Bounds on the lowest ²A₁ and ⁴B₂ levels of HeH₄³⁺ (regular pentagon, R = 2 bohr)

Three electrons move in the continuum around fixed nuclei: He, H(1), H(2), H(3) and H(4) go round a regular pentagon of side R, where R = 2. In atomic units Ĥ = h₁ + h₂ + h₃ + 1/r₁₂ + 1/r₁₃ + 1/r₂₃, with h = −∇²/2 − 2/r_He − 1/r_H(1) − 1/r_H(2) − 1/r_H(3) − 1/r_H(4). Energies omit the nuclear repulsion, 3·1/2 + 2·2/2 + 3·1/3.236 + 2·2/3.236 ≈ 5.663. The point group is C2v, with He at (0, 0, 1.42), H(1) at (0, 1.62, 0.24) and H(2) at (0, 1.00, −1.66) and the others placed by symmetry. In each of the sectors ²A₁ (totally symmetric) and ⁴B₂ (transforming like y), the levels are E₀ ≤ E₁ ≤ …, with each multiplet counted once. Enclose E₀.

Bounds are rounded outwards (lower ones and ρ down, upper ones up). Percentage gaps come from the printed numbers.

The simplest bound unites the centres. With the hydrogen-like g_A = −∇²/2 − 6/r_A, h = (1/3)g_He + (1/6)g_H(1) + (1/6)g_H(2) + (1/6)g_H(3) + (1/6)g_H(4), so dropping the repulsion and filling each g's shells gives at least −40.5 for doublets (1s² 2s) and −27 for quartets (1s 2s 2p). The states of h below −0.96 are counted by the eigenvalues above 1 of its Birman–Schwinger kernel. Expanding that in 1925 Sturmians, with a bound on the rest, shows that eigenvalue number 24 is at most 0.976, so there are only 23: 10×a₁ + 6×b₂ + 5×b₁ + 2×a₂. Gaussian orbitals |i⟩ approximate those, and 2×b₁ + a₂ + 3×a₁ + 2×b₂ more allow for correlation. Bounds on their residuals prove h ≥ Σ eᵢ|i⟩⟨i| − 0.96(1 − P), where P projects on all 31. These are the main ones used below, with their radius about the centre of charge, their mean inverse distance from each kind of centre (which shows where they sit) and their e:

orbital | √⟨r²⟩ | ⟨1/r_He⟩ | ⟨1/r_H(1)⟩ | ⟨1/r_H(2)⟩ | e
1a₁ | 1.55 | 1.92 | 0.53 | 0.33 | −3.659
2a₁ | 1.78 | 0.57 | 0.56 | 0.69 | −2.717
1b₂ | 1.91 | 0.51 | 0.77 | 0.47 | −2.510
3a₁ | 2.13 | 0.54 | 0.61 | 0.64 | −2.138
1b₁ | 2.1 | 0.57 | 0.46 | 0.37 | −1.976
2b₂ | 2.3 | 0.43 | 0.46 | 0.72 | −1.914
4a₁ | 2.5 | 0.55 | 0.49 | 0.38 | −1.762
1a₂ | 2.7 | 0.39 | 0.43 | 0.35 | −1.464

Without repulsion a configuration has its bare energy, the sum of its e. Bazley's projection restores part of the repulsion: by Cauchy–Schwarz, 1/r₁₂ is at least the operator that is (Q r₁₂ Q)⁻¹ on a set Q of orbital pairs and 0 elsewhere. One use of it is to split Ĥ into pairs, as half the sum of hᵢ + hⱼ + 2/rᵢⱼ. Each term is then above −5.594 (³A₁) as a triplet and −5.721 (¹A₁) as a singlet. That gives (3/4)(−5.594 − 5.721) ≥ −8.487 for doublets, which have on average 3/2 pairs of each kind, and (3/2)(−5.594) ≥ −8.391 for quartets, whose three pairs are all triplets. With the three projected repulsions kept together, a state with an electron outside P is only known to lie above the other two electrons' bound plus that electron's −0.96. That is a ceiling on the bounds, at −6.374 − 0.96 = −7.334 for doublets and −5.968 − 0.96 = −6.928 for quartets. With all pairs in Q, the sectors with the lowest bounds are:

sector | lowest configuration | bare | configurations | E₀ ≥
²A₁ | (1a₁)² 2a₁ | −3.659 − 3.659 − 2.717 = −10.035 | 2650 | −8.249
²B₂ | (1a₁)² 1b₂ | −3.659 − 3.659 − 2.510 = −9.828 | 2530 | −8.007
²B₁ | (1a₁)² 1b₁ | −3.659 − 3.659 − 1.976 = −9.294 | 2430 | −7.485
²A₂ | (1a₁)² 1a₂ | −3.659 − 3.659 − 1.464 = −8.782 | 2310 | ceiling
⁴B₂ | 1a₁ 2a₁ 1b₂ | −3.659 − 2.717 − 2.510 = −8.886 | 1145 | −7.658
⁴A₁ | 1a₁ 2a₁ 3a₁ | −3.659 − 2.717 − 2.138 = −8.514 | 1130 | −7.318
⁴B₁ | 1a₁ 2a₁ 1b₁ | −3.659 − 2.717 − 1.976 = −8.352 | 1110 | −7.113
⁴A₂ | 1a₁ 1b₂ 1b₁ | −3.659 − 2.510 − 1.976 = −8.145 | 1110 | ceiling

The next bare energies in ²A₁ are (1a₁)² 3a₁ at −9.456, 1a₁ (2a₁)² at −9.093 and (1a₁)² 4a₁ at −9.080. The next bare energies in ⁴B₂ are 1a₁ 1b₂ 3a₁ at −8.307, 1a₁ 2a₁ 2b₂ at −8.290 and 1a₁ 1b₂ 4a₁ at −7.931. With Q limited to pairs of the lowest orbitals (69 s in all), the ceiling and the first two levels' bounds are:

orbitals | ²A₁ ceiling | E₀ ≥ | E₁ ≥ | ⁴B₂ ceiling | E₀ ≥ | E₁ ≥
2 | −7.409 | −8.680 | −8.588 | −7.130 | −8.503 | −8.309
3 | −7.407 | −8.586 | −8.347 | −6.952 | −7.907 | −7.885
4 | −7.400 | −8.342 | −8.203 | −6.946 | −7.901 | −7.710
6 | −7.396 | −8.337 | −8.199 | −6.945 | −7.695 | −7.502
9 | −7.380 | −8.314 | −7.790 | −6.937 | −7.685 | −7.343
13 | −7.377 | −8.306 | −7.772 | −6.935 | −7.674 | −7.136
23 | −7.371 | −8.297 | −7.762 | −6.932 | −7.668 | −7.126
27 | −7.353 | −8.274 | −7.752 | −6.931 | −7.664 | −7.119
31 | −7.334 | −8.249 | −7.739 | −6.928 | −7.658 | −7.110

For a normalized ψ of K symmetrized correlated Gaussians, λ = ⟨Ĥ⟩ is an upper bound and r = (Ĥ − λ)ψ is the residual. If λ < ρ ≤ E₁, then (Ĥ − E₀)(Ĥ − ρ) ≥ 0, which gives Temple's E₀ ≥ λ − ‖r‖²/(ρ − λ). Even with half its kinetic energy, h is certified to stay above −6.8. So with T the electrons' kinetic energy and any s > 0, Ĥ + c ≥ (T + s)/2 for c = 20.4 + s/2. Dividing the product by Ĥ + c discounts the residual's short wavelengths, and gives the weighted bound E₀ ≥ λ − μ(ρ + c)/(ρ − λ) for a certified μ ≥ 2⟨r|(T + s)⁻¹|r⟩. Both norms are rounded up far enough to cover the rounding of λ.

²A₁ has ρ = −7.739, s = 5 and c = 22.9:

K | λ | ‖r‖² | μ | Temple's bound | weighted bound | seconds
2 | −7.963 | 6.93 | 0.220 | −39.0 | −22.854 | 0.2
4 | −8.056 | 5.17 | 0.114 | −24.4 | −13.509 | 0.5
8 | −8.108 | 4.57 | 0.0789 | −20.5 | −11.350 | 1.1
16 | −8.140 | 2.69 | 0.0364 | −14.85 | −9.517 | 2.9
32 | −8.156 | 2.21 | 0.0151 | −13.46 | −8.705 | 9.2
64 | −8.162 | 1.31 | 0.00590 | −11.26 | −8.374 | 30
128 | −8.1654 | 0.720 | 0.00173 | −9.86 | −8.2270 | 120

In the last row ρ − λ = 0.4264, so the weighted bound subtracts 0.00173·15.161/0.4264 ≤ 0.0616.

⁴B₂ has ρ = −7.11, s = 5 and c = 22.9:

K | λ | ‖r‖² | μ | Temple's bound | weighted bound | seconds
2 | −7.404 | 5.63 | 0.229 | −26.6 | −19.704 | 0.2
4 | −7.510 | 5.42 | 0.163 | −21.1 | −13.945 | 0.5
8 | −7.576 | 3.29 | 0.0684 | −14.64 | −9.894 | 1.2
16 | −7.611 | 2.82 | 0.0336 | −13.24 | −8.670 | 3.2
32 | −7.626 | 1.91 | 0.0137 | −11.33 | −8.046 | 9.7
64 | −7.632 | 0.998 | 0.00456 | −9.55 | −7.770 | 33
128 | −7.6345 | 0.528 | 0.00129 | −8.65 | −7.6734 | 130

In the last row ρ − λ = 0.5245, so the weighted bound subtracts 0.00129·15.79/0.5245 ≤ 0.0389.

Here are the lower bounds together. In brackets is each one's gap to the best upper bound, relative to the ionization energy (the ion's ground energy, from a separate trial function, less this level's upper bound: −6.317 + 8.165 = 1.848 for ²A₁) and the mean electron repulsion (1.177 for ⁴B₂).

method | ²A₁ | ⁴B₂
united centres | −40.5 (1750%) | −27 (1645%)
bare | −10.035 (101%) | −8.886 (106%)
pairs | −8.487 (17%) | −8.391 (64%)
Bazley, 31 orbitals | −8.249 (4.5%) | −7.658 (2.0%)
Temple | −9.86 (92%) | −8.65 (86%)
weighted | −8.2270 (3.3%) | −7.6734 (3.3%)
E₀ ∈ | [−8.2270, −8.1654] | [−7.658, −7.6345]

⁴B₂ − ²A₁ is in [0.5074, 0.5925], and the first row whose bound on ⁴B₂ proves that order is "Bazley, 31 orbitals". Adding at least 5.663 for the centres puts ²A₁ above −2.564, at least 0.783 above separated ground-state He + H + H⁺ + H⁺ + H⁺ (at most −(2 − 5/16)² − 1/2 ≤ −3.347, by a screened 1s² trial function). Adding at least 5.663 for the centres puts ⁴B₂ above −1.995, at least 1.005 above separated ground-state He⁺ + H + H + H⁺ + H⁺ (−2 − 1/2 − 1/2 = −3). The lowest doublet is ²A₁, as the same methods give ²B₂ ≥ −8.007, ²B₁ ≥ −7.485 and at least −7.334 in every other sector. The lowest quartet is ⁴B₂, as the same methods give ⁴A₁ ≥ −7.318, ⁴B₁ ≥ −7.113 and at least −6.928 in every other sector. The last trial functions have these means, which are not bounds (Σ runs over the electrons or their pairs, and equivalent centres are averaged):

state | kinetic energy | r₁₂ | Σ1/rᵢⱼ | Σ1/r_He | Σ1/r_H(1) | Σ1/r_H(2)
²A₁ | 3.524 | 2.52 | 1.631 | 3.606 | 1.557 | 1.497
⁴B₂ | 3.543 | 2.86 | 1.177 | 2.846 | 1.766 | 1.566